18 free fermions in a polyomino of 16 squares

· · · A B ·
C D E F G ·
H I J K L M
· N O P · ·

A to P are unit squares. Spinless fermions fill the lowest 18 levels λₙ of the continuum −∇² in their union, which has hard walls. Bound each level and the total energy. What would spin change?

Bounds are rounded outwards (lower ones down, upper ones up). Gaps and percentages come from the printed bounds.

With area 16, the Li–Yau bound on the sum is 2π×18²/16 ≥ 127.2. Cutting the region into rectangles, and freeing each side that isn't entirely wall, lowers every level. A rectangle's levels are π² times the sum of (half-waves/length)² along x and y:

piece | size | hard on | levels/π²
ABFG | 2×2 | right, top | (1/4)² + (1/4)² = 1/8; (1/4)² + (3/4)² = 5/8; (3/4)² + (1/4)² = 5/8; (3/4)² + (3/4)² = 9/8; too high: (1/4)² + (5/4)² = 13/8
CH | 1×2 | left, bottom, top | (1/2)² + (1/2)² = 1/2; (1/2)² + 1 = 5/4; too high: (1/2)² + (3/2)² = 5/2
DEIJNO | 2×3 | bottom, top | 0 + (1/3)² = 1/9; (1/2)² + (1/3)² = 13/36; 0 + (2/3)² = 4/9; (1/2)² + (2/3)² = 25/36; 0 + 1 = 1; 1 + (1/3)² = 10/9; (1/2)² + 1 = 5/4; too high: 1 + (2/3)² = 13/9
KP | 1×2 | bottom | 0 + (1/4)² = 1/16; 0 + (3/4)² = 9/16; 1 + (1/4)² = 17/16; too high: 0 + (5/4)² = 25/16
L | 1×1 | bottom | 0 + (1/2)² = 1/4; 1 + (1/2)² = 5/4; too high: 0 + (3/2)² = 9/4
M | 1×1 | right, bottom, top | (1/2)² + 1 = 5/4; too high: (3/2)² + 1 = 13/4

Hard partitions raise every level:

piece | size | levels/π²
ABFGKL | 2×3 | (1/2)² + (1/3)² = 13/36; (1/2)² + (2/3)² = 25/36; 1 + (1/3)² = 10/9; (1/2)² + 1 = 5/4; 1 + (2/3)² = 13/9; 1 + 1 = 2; (1/2)² + (4/3)² = 73/36; too high: (3/2)² + (1/3)² = 85/36
CDEHIJ | 3×2 | (1/3)² + (1/2)² = 13/36; (2/3)² + (1/2)² = 25/36; (1/3)² + 1 = 10/9; 1 + (1/2)² = 5/4; (2/3)² + 1 = 13/9; 1 + 1 = 2; (4/3)² + (1/2)² = 73/36; too high: (1/3)² + (3/2)² = 85/36
M | 1×1 | 1 + 1 = 2; too high: 1 + 2² = 5
NOP | 3×1 | (1/3)² + 1 = 10/9; (2/3)² + 1 = 13/9; 1 + 1 = 2; too high: (4/3)² + 1 = 25/9

Crouzeix–Raviart levels μₙ on triangles of diameter at most h give 1/λₙ ≤ 1/μₙ + (0.1893h)² (Liu). This proves λ₂₃ ≥ 22.9, which lets the Lehmann–Goerisch method turn 22 piecewise polynomial Ritz functions into lower bounds. Level by level, there are four lower bounds and two upper ones:

n | ≥ cut | ≥ enclosing 6×4 box | ≥ Liu | ≥ Lehmann | ≤ Ritz | ≤ partitioned
1 | 0.61 | 0.89 | 1.66 | 1.67163 | 1.67164 | 3.57
2 | 1.09 | 1.71 | 2.97 | 2.99343 | 2.99344 | 3.57
3 | 1.23 | 2.74 | 4.27 | 4.30069 | 4.30070 | 6.86
4 | 2.46 | 3.08 | 5.66 | 5.70173 | 5.70174 | 6.86
5 | 3.56 | 3.56 | 6.02 | 6.08083 | 6.08085 | 10.97
6 | 4.38 | 4.93 | 7.27 | 7.33609 | 7.33611 | 10.97
7 | 4.93 | 5.00 | 8.47 | 8.57018 | 8.57021 | 10.97
8 | 5.55 | 5.82 | 10.18 | 10.28795 | 10.28800 | 12.34
9 | 6.16 | 6.64 | 10.57 | 10.68817 | 10.68821 | 12.34
10 | 6.16 | 6.85 | 11.40 | 11.55466 | 11.55472 | 14.26
11 | 6.85 | 7.47 | 11.94 | 12.08236 | 12.08241 | 14.26
12 | 9.86 | 8.01 | 12.40 | 12.55683 | 12.55689 | 14.26
13 | 10.48 | 9.32 | 14.16 | 14.36009 | 14.36020 | 19.74
14 | 10.96 | 9.93 | 14.80 | 15.02048 | 15.02059 | 19.74
15 | 11.10 | 10.14 | 15.87 | 16.12575 | 16.12592 | 19.74
16 | 12.33 | 10.48 | 16.54 | 16.79378 | 16.79404 | 19.74
17 | 12.33 | 10.96 | 17.80 | 18.10289 | 18.10373 | 20.02
18 | 12.33 | 12.33 | 18.93 | 19.27295 | 19.27452 | 20.02

Below, bracketing sums the cut and partitioned columns, and the finer Liu row and the last row sum theirs. The other rows are separate runs. Rows with a polynomial degree use Lehmann–Goerisch and Ritz, on meshes that are plain or graded towards the re-entrant corners. Liu's totals are compared with the last upper bound.

method | size | total ≥ | total ≤ | gap/upper | time
bracketing | 6 and 4 pieces | 122 | 241 | 49% | –
Liu, h = 0.50 | 364 edges | 161.4 | – | 17% | 60 ms
Liu, h = 0.13 | 6064 edges | 190.9 | – | 1.3% | 1.0 s
degree 2 | 109 functions | no bound, as Ritz value 22 is 25.06 | 205.0 | – | 10 ms
degree 3 | 259 functions | 189.4 | 194.6 | 2.7% | 40 ms
degree 3, graded | 667 functions | 191.9 | 194.1 | 1.1% | 80 ms
degree 5, graded | 3071 functions | 193.5004 | 193.5040 | 0.0019% | 0.3 s

With spin ½, the 18 particles can share orbitals.

up, down | lower | upper | share of the polarized energy
17, 1 | 175.89 | 175.91 | 91%
16, 2 | 160.78 | 160.80 | 83%
15, 3 | 148.29 | 148.30 | 77%
14, 4 | 137.87 | 137.88 | 71%
13, 5 | 128.93 | 128.94 | 67%
12, 6 | 121.90 | 121.91 | 63%
11, 7 | 117.92 | 117.93 | 61%
10, 8 | 116.12 | 116.13 | 60%
9, 9 | 115.26 | 115.27 | 60%